Order of two Bloch levels at M in a hexagonal lattice with plane group p6mm

A particle in the infinite continuum has H = −∇² + V, with

V = 0.1 C₁ − 0.05 C₂ + 0.05 C₃ + 0.05 C₄
C₁ = cos x + cos y + cos(x − y)
C₂ = cos(2x − y) + cos(x − 2y) + cos(x + y)
C₃ = cos 2x + cos 2y + cos(2x − 2y)
C₄ = cos(3x − 2y) + cos(3x − y) + cos(2x − 3y) + cos(2x + y) + cos(x − 3y) + cos(x + 2y)

The coordinates are the phases bᵢ·r of the cell's reciprocal basis, so ∇² = ∂x² + ∂x∂y + ∂y², with energies in units of ħ²b₁²/2m. Reciprocal vectors G = (h, j) have integer entries, and |G|² = h² + hj + j².

At Bloch vector k = (1/2, 0), sector A is odd under (x, y) → (−x, −x + y) and (−x, −y). Sector B is even under (−x, −x + y) and (x, x − y). Bound their lowest levels, E_A and E_B, and Δ = E_B − E_A.

Bounds are rounded outwards (lower ones down, upper ones up), and each term in a sum's upper bound is rounded up. Percentages, and bounds on Δ for this V, come from the printed numbers.

Term by term V ≥ −(0.1×3 + 0.05×3 + 0.05×3 + 0.05×6) = −0.9, and subdividing the cell proves V ≥ v = −0.526.

Sector A has symmetrized waves of kinetic energy 0.25, 1.75, 2.25, …, of which ten are needed.

function | kinetic energy t | mean square
f₁ = sin(x/2) | 0.25 | 1/2
f₂ = sin(3x/2 − y) + sin(x/2 + y) | 1.75 | 1
f₃ = sin(3x/2) | 2.25 | 1/2
f₄ = sin(3x/2 − 2y) − sin(x/2 − 2y) | 3.25 | 1
f₅ = sin(5x/2 − y) + sin(3x/2 + y) | 4.75 | 1
f₆ = sin(5x/2 − 2y) + sin(x/2 + 2y) | 5.25 | 1
f₇ = sin(5x/2) | 6.25 | 1/2
f₈ = sin(5x/2 − 3y) − sin(x/2 − 3y) | 7.75 | 1
f₉ = sin(7x/2 − 2y) + sin(3x/2 + 2y) | 9.25 | 1
f₁₀ = sin(7x/2 − y) + sin(5x/2 + y) | 9.75 | 1

C₁f₁ = −(1/2) f₁ + (1/2) f₂ + (1/2) f₃
C₂f₁ = −(1/2) f₂ + (1/2) f₄ + (1/2) f₅
C₃f₁ = −(1/2) f₃ − (1/2) f₄ + (1/2) f₆ + (1/2) f₇
C₄f₁ = −(1/2) f₅ − (1/2) f₆ + (1/2) f₈ + (1/2) f₉ + (1/2) f₁₀
Vf₁ = −0.05 f₁ + 0.075 f₂ + 0.025 f₃ − 0.05 f₄ − 0.05 f₅ + 0.025 f₇ + 0.025 f₈ + 0.025 f₉ + 0.025 f₁₀

So f₁ has energy θ = 0.25 − 0.05 = 0.2, and squared couplings (after normalization) w₂ = 0.075²×2 = 0.01125, w₃ = 0.025² = 0.000625, w₄ = 0.05²×2 = 0.005, w₅ = 0.05²×2 = 0.005, w₇ = 0.025² = 0.000625, w₈ = 0.025²×2 = 0.00125, w₉ = 0.025²×2 = 0.00125 and w₁₀ = 0.025²×2 = 0.00125. W = V − v is nonnegative with mean 0.476 in f₁, so Cauchy–Schwarz gives W ≥ |Wf₁⟩⟨Wf₁|/⟨f₁, Wf₁⟩ (Aronszajn). This rank-one term lifts the lowest level of −∇² + v from −0.276 to at least E, for any E between that and the next level, 1.224, at which Σ w/(t + v − E) ≤ 0.476²/(E + 0.276) − 0.476. At E = 0.184 the left side is 0.01125/1.04 + 0.000625/1.54 + 0.005/2.54 + 0.005/4.04 + 0.000625/5.54 + 0.00125/7.04 + 0.00125/8.54 + 0.00125/9.04 ≤ 0.0109 + 0.0005 + 0.0020 + 0.0013 + 0.0002 + 0.0002 + 0.0002 + 0.0002 = 0.0155 and the right is at least 0.0165, so E_A ≥ 0.184. V averages −0.075 in f₂, so f₁ + u f₂ has energy (0.2 + 0.3 u + 3.35 u²)/(1 + 2 u²), and u = −0.051 gives E_A ≤ 0.193.

Sector B starts at t = 0.25, 0.75, 1.75, …, of which twelve are needed.

function | t | mean square
g₁ = cos(x/2) | 0.25 | 1/2
g₂ = cos(x/2 − y) | 0.75 | 1/2
g₃ = cos(3x/2 − y) + cos(x/2 + y) | 1.75 | 1
g₄ = cos(3x/2) | 2.25 | 1/2
g₅ = cos(3x/2 − 2y) + cos(x/2 − 2y) | 3.25 | 1
g₆ = cos(5x/2 − y) + cos(3x/2 + y) | 4.75 | 1
g₇ = cos(5x/2 − 2y) + cos(x/2 + 2y) | 5.25 | 1
g₈ = cos(5x/2) | 6.25 | 1/2
g₉ = cos(3x/2 − 3y) | 6.75 | 1/2
g₁₀ = cos(5x/2 − 3y) + cos(x/2 − 3y) | 7.75 | 1
g₁₁ = cos(7x/2 − 2y) + cos(3x/2 + 2y) | 9.25 | 1
g₁₂ = cos(7x/2 − y) + cos(5x/2 + y) | 9.75 | 1

C₁g₁ = (1/2) g₁ + g₂ + (1/2) g₃ + (1/2) g₄
C₂g₁ = (1/2) g₃ + (1/2) g₅ + (1/2) g₆
C₃g₁ = (1/2) g₄ + (1/2) g₅ + (1/2) g₇ + (1/2) g₈
C₄g₁ = (1/2) g₆ + (1/2) g₇ + g₉ + (1/2) g₁₀ + (1/2) g₁₁ + (1/2) g₁₂
Vg₁ = 0.05 g₁ + 0.1 g₂ + 0.025 g₃ + 0.075 g₄ + 0.05 g₇ + 0.025 g₈ + 0.05 g₉ + 0.025 g₁₀ + 0.025 g₁₁ + 0.025 g₁₂

Here θ = 0.25 + 0.05 = 0.3, and w₂ = 0.1² = 0.01, w₃ = 0.025²×2 = 0.00125, w₄ = 0.075² = 0.005625, w₇ = 0.05²×2 = 0.005, w₈ = 0.025² = 0.000625, w₉ = 0.05² = 0.0025, w₁₀ = 0.025²×2 = 0.00125, w₁₁ = 0.025²×2 = 0.00125 and w₁₂ = 0.025²×2 = 0.00125. Now W has mean 0.576, and E = 0.16 lies between −0.276 and 0.224. The sum is 0.01/0.064 + 0.00125/1.064 + 0.005625/1.564 + 0.005/4.564 + 0.000625/5.564 + 0.0025/6.064 + 0.00125/7.064 + 0.00125/8.564 + 0.00125/9.064 ≤ 0.157 + 0.002 + 0.004 + 0.002 + 0.001 + 0.001 + 0.001 + 0.001 + 0.001 = 0.170, against 0.576²/0.436 − 0.576 ≥ 0.184, so E_B ≥ 0.16. V averages −0.025 in g₂, so g₁ + u g₂ has energy (0.3 + 0.2 u + 0.725 u²)/(1 + u²), and u = −0.22 gives E_B ≤ 0.28.

So far −0.033 ≤ Δ ≤ 0.096, which leaves the order open. Now let P project on a sector's n functions of least kinetic energy, listed above or not. Ritz's upper bound ignores the rest. Schur's lower bound keeps the couplings to them, but lowers V to −0.526 among them. Aronszajn's lowers W = V + 0.526 ≥ 0 to WP(PWP)⁻¹PW, and also bounds the second level, which Temple's inequality needs.

sector | n | Ritz (upper) | Schur | Aronszajn | Temple | (upper − best lower)/splitting | time
A | 1 | 0.200 | 0.184 | 0.185 | 0.175 | 18% | 4 ms
A | 3 | 0.1922 | 0.1877 | 0.1878 | 0.1809 | 5.3% | 2 ms
A | 7 | 0.18868 | 0.18813 | 0.18813 | 0.18573 | 0.66% | 3 ms
A | 16 | 0.18816706 | 0.18816683 | 0.18816683 | 0.18816428 | 0.00028% | 3 ms
B | 1 | 0.30 | 0.15 | 0.16 | −0.12 | 168% | 4 ms
B | 3 | 0.2776 | 0.2702 | 0.2705 | 0.2344 | 8.5% | 2 ms
B | 7 | 0.27247 | 0.27160 | 0.27160 | 0.25937 | 1.0% | 3 ms
B | 16 | 0.27166948 | 0.27166863 | 0.27166864 | 0.27164058 | 0.0010% | 4 ms

Hence 0.08350158 ≤ Δ ≤ 0.08350265, and A is lower. Among all the levels at this k (uncertified), E_A is band 1 and E_B is band 2.

First-order perturbation theory gives Δ = 0.1. Second order gives 0.2 − 0.01125/1.5 − 0.000625/2 − 0.005/3 − 0.005/4.5 − 0.000625/6 − 0.00125/7.5 − 0.00125/9 − 0.00125/9.5 ≈ 0.18887 for A, which is provably too high, by about 0.84% of |Δ|. For B it gives 0.3 − 0.01/0.5 − 0.00125/1.5 − 0.005625/2 − 0.005/5 − 0.000625/6 − 0.0025/6.5 − 0.00125/7.5 − 0.00125/9 − 0.00125/9.5 ≈ 0.27443, which is provably too high, by about 3.3% of |Δ|.

With λV in place of V, the two unrounded second-order sums predict Δ ≈ 0.1 λ − 0.01444 λ².

λ | predicted | certified Δ
−1 | −0.114 | [−0.113, −0.112]
0.25 | 0.0241 | [0.0240, 0.0241]
0.5 | 0.0464 | [0.0461, 0.0462]
1 | 0.0856 | [0.0835, 0.0836]
2 | 0.142 | [0.128, 0.129]
4 | 0.169 | [0.126, 0.127]